The bottom of a frustrated band on an infinite decorated chain of three sites per cell

The operator cᵢ† puts a particle on site i. H is the sum of h over all shifts of the site numbers by multiples of 3. Enclose the lowest one-particle energy E₀ for
  (a) h = (c₁†c₃ − 2c₁†c₅ − c₂†c₃ + c₂†c₄ − c₃†c₅ + h.c.) − c₁†c₁ + c₂†c₂ − c₃†c₃
  (b) h = (2c₁†c₃ − c₁†c₅ + 2c₂†c₃ − c₂†c₄ − c₃†c₅ + h.c.) − c₂†c₂ − c₃†c₃
  (c) h = (2c₁†c₃ − 2c₁†c₅ + c₂†c₃ + 2c₂†c₄ − 2c₃†c₅ + h.c.) + c₁†c₁ + 2c₂†c₂
  (d) h = (c₁†c₃ + c₁†c₅ + c₂†c₃ − c₂†c₄ + c₃†c₅ + h.c.) + 2c₁†c₁ − c₂†c₂ − c₃†c₃

Bounds, including intermediate ones, are rounded outwards (lower ones down, upper ones up). Percentages come from the rounded numbers as printed.

(a) For amplitudes that gain a phase z = exp(ik) per cell, H becomes
  [−1, −2z + z⁻¹, 1]
  [−2z⁻¹ + z, 1, −1 − z⁻¹]
  [1, −1 − z, −1]
Making every hopping negative can only lower E₀, as replacing ψ by |ψ| shows. The least ratio Hψ/ψ of any positive ψ is then a lower bound (Barta). With all hoppings negative and z = 1, (7, 6, 6) goes to (−31, −27, −25), so E₀ ≥ −9/2 = −4.5.

With the true signs, and x = cos k in [−1, 1], the leading minors of H + 3.4 are
  2.4
  8x² + 1.56 ≥ 1.56, least at x = 0
  15.2x² − 2.8x + 0.544 ≥ 0.4150, least at x ≈ 0.092
The last is never negative and the others are positive, so by Sylvester's criterion E₀ ≥ −3.4. But det(H + 3.3) = 14.4x² − 2.6x − 0.853 is −0.969 at x = 0.1, so a level lies below −3.3.

Hence −3.4 ≤ E₀ ≤ −3.3, a gap of 3.4% of the upper bound's depth below the spectrum's mean (at −1/3). Numerically (uncertified) E₀ ≈ −3.3714, so the upper bound has 71% of the slack.

(b) Now H(z) is
  [0, −z − z⁻¹, 2]
  [−z⁻¹ − z, −1, 2 − z⁻¹]
  [2, 2 − z, −1]
With all hoppings negative and z = 1, (3, 4, 4) goes to (−16, −22, −22), so E₀ ≥ −11/2 = −5.5.

With the true signs, the leading minors of H + 4 are
  4
  −4x² + 12 ≥ 8, least at x = −1
  −4x² + 4 ≥ 0, least at x = −1
So E₀ ≥ −4. The determinant reaches 0. The bounds meet, so E₀ = −4.

(c) Now H(z) is
  [1, −2z + 2z⁻¹, 2]
  [−2z⁻¹ + 2z, 2, 1 − 2z⁻¹]
  [2, 1 − 2z, 0]
With all hoppings negative and z = 1, (1, 1, 1) goes to (−5, −5, −5), so E₀ ≥ −5.

With the true signs, the leading minors of H + 3 are
  4
  16x² + 4 ≥ 4, least at x = 0
  16x² + 16x + 4 ≥ 0, least at x = −0.5
So E₀ ≥ −3. The determinant reaches 0. The bounds meet, so E₀ = −3.

(d) Now H(z) is
  [2, z − z⁻¹, 1]
  [z⁻¹ − z, −1, 1 + z⁻¹]
  [1, 1 + z, −1]
With all hoppings negative and z = 1, (4, 8, 7) goes to (−15, −30, −27), so E₀ ≥ −27/7 ≥ −3.86.

With the true signs, the leading minors of H + 3.2 are
  5.2
  4x² + 7.44 ≥ 7.44, least at x = 0
  4.8x² − 10.4x + 7.768 ≥ 2.168, least at x = 1
So E₀ ≥ −3.2. But det(H + 3.1) = 4.4x² − 10.2x + 5.791 is −0.009 at x = 1, so a level lies below −3.1.

Hence −3.2 ≤ E₀ ≤ −3.1, a gap of 3.2% of the upper bound's depth below the spectrum's mean (at 0). Numerically E₀ ≈ −3.1004, so the lower bound has over 99% of the slack.